Bounds on the magnetization curve of the spin-1/2 Heisenberg antiferromagnet on the stacked square-octagon lattice, J = (2/3, 1/2, 1)

Spins 1/2 sit on the infinite stacked square-octagon lattice (identical layers directly above each other). Its 3D cell has four sites (A1 to A4), and A4(0,−1,0) is A4 shifted by (0,−1,0) cells. Each cell's ten bonds form three symmetry classes:
class 1, J₁ = 2/3: A1–A2, A1–A3, A2–A4, A3–A4 (in a layer, making squares)
class 2, J₂ = 1/2: A1–A4(0,−1,0), A2–A3(1,0,0) (in a layer, making dimers)
class 3, J₃ = 1: A1–A1(0,0,1), A2–A2(0,0,1), A3–A3(0,0,1), A4–A4(0,0,1) (between layers, making chains)
H = Σ J Sᵢ·Sⱼ − h Σ Sᶻᵢ counts each bond once, with ħ = 1. Bound the ground-state energy per site e at every h ≥ 0, and the field h* at which all spins become polarized.

Decimal bounds and ranges are rounded outwards (lower ends down, upper ends up). Gaps and the trial energy's size come from the rounded bounds.

Let c₁, c₂, c₃ be the mean of ⟨S·S⟩ over each class, and m that of ⟨Sᶻ⟩. Then e = (2/3)c₁ + (1/4)c₂ + c₃ − hm. A piece with total spin T has Tᶻ ≤ T, so any rising line under its levels, plotted against T, is an operator inequality in Tᶻ. Averaged over the piece's symmetry copies, it holds for these means in any state. S₁, S₂, … are a piece's spins as listed, and a sum of spins shares its letter with its quantum number.

The bond A1–A2 has levels −3/4, 1/4 at T = 0, 1, so c₁ ≥ max[−3/4, 2m − 3/4].
The bond A1–A4(0,−1,0) likewise gives c₂ ≥ max[−3/4, 2m − 3/4].
The bond A1–A1(0,0,1) likewise gives c₃ ≥ max[−3/4, 2m − 3/4].
(a) On the five-arm star {A1, A2, A3, A1(0,0,1), A1(0,0,−1), A4(0,−1,0)}, K = S₂+…+S₆ and T = S₁+K give S₁·K = (1/2)T(T+1) − (1/2)K(K+1) − 3/8. Its lowest level for each T is −3/4, −5/4, −7/4, 5/4 at T = 0, 1, 2, 3, and Tᶻ averages to 6m. So
  2c₁ + c₂ + 2c₃ ≥ max[−7/4, 18m − 31/4].
(b) On the square {A1, A2(0,0,1), A2, A1(0,0,1)} (opposite corners first), K = S₁+S₂, L = S₃+S₄ and T = K+L give K·L = (1/2)T(T+1) − (1/2)L(L+1) − (1/2)K(K+1). Its lowest level for each T is −2, −1, 1 at T = 0, 1, 2, and Tᶻ averages to 4m. So
  2c₁ + 2c₃ ≥ max[−2, 4m − 2, 8m − 3].

Minimizing e under these, with c₁ ≤ 1/4, c₂ ≤ 1/4, c₃ ≤ 1/4 and |m| ≤ 1/2, gives a broken line:
h | optimal c₁, c₂, c₃ | optimal m | e ≥
0 to 1 | −1/4, 1/4, −3/4 | 0 | −41/48
1 to 5/2 | −1/4, −5/12, −5/12 | 1/6 | −11/16 − (1/6)h
5/2 to 23/6 | −1/4, −1/4, −1/4 | 1/4 | −23/48 − (1/4)h
above 23/6 | 1/4, 1/4, 1/4 | 1/2 | 23/48 − (1/2)h
As e is concave in h, and its slope is at least −1/2, only the corners need proof, each by a positive combination of the inequalities:
  h = 0: e = (1/12)(−c₂) + (1/3)c₃ + (1/3)(2c₁ + c₂ + 2c₃) ≥ −1/48 − 1/4 − 7/12 = −41/48
  h = 1: e = (1/3)(c₃ − 2m) + (1/4)(2c₁ + c₂ + 2c₃) + (1/6)(c₁ + c₃ − 2m) ≥ −1/4 − 7/16 − 1/6 = −41/48
  h = 5/2: e = (1/4)(c₂ − 2m) + (1/3)(c₃ − 2m) + (2/3)(c₁ + c₃ − 2m) ≥ −3/16 − 1/4 − 2/3 = −53/48
  h = 23/6: e = (2/3)(c₁ − 2m) + (1/4)(c₂ − 2m) + (c₃ − 2m) ≥ −1/2 − 3/16 − 3/4 = −23/16

Trial states give upper bounds. In the cone state the spins have azimuth 0° at A1, 180° at A2, 180° at A3, 0° at A4, advancing by 180°, 180° and 180° per cell along the axes, and one polar angle θ. So e ≤ −(23/48) sin²θ + (23/48) cos²θ − (1/2)h cos θ, which is least at cos θ = (6/23)h, up to 1.
State 1 has all spins up: c₁ = 1/4, c₂ = 1/4, c₃ = 1/4 and m = 1/2, so e ≤ 23/48 − (1/2)h.

The pieces are added one at a time below. Gaps are relative to 0.479, the size of the trial energy at h = 0. The last column is what the inequalities allow once e is at most the trial energy, before that is rounded.
h | e ≥ from bonds | with (a) | with (b) | e ≤ | gap | m over its saturated value
0 | −1.438 | −0.855 | −0.855 | −0.479 (cone) | 78% | ≤ 0.50
1 | −1.438 | −0.896 | −0.855 | −0.544 (cone) | 65% | ≤ 0.64
2 | −1.438 | −1.071 | −1.021 | −0.740 (cone) | 59% | ≤ 0.77
3 | −1.438 | −1.271 | −1.230 | −1.066 (cone) | 34% | 0.21 to 0.90

Above h = 23/6 the lower bound equals the polarized state's energy, so h* ≤ 23/6 < 3.834. The cone is lower than that state up to h = 23/6. So h* = 23/6 exactly.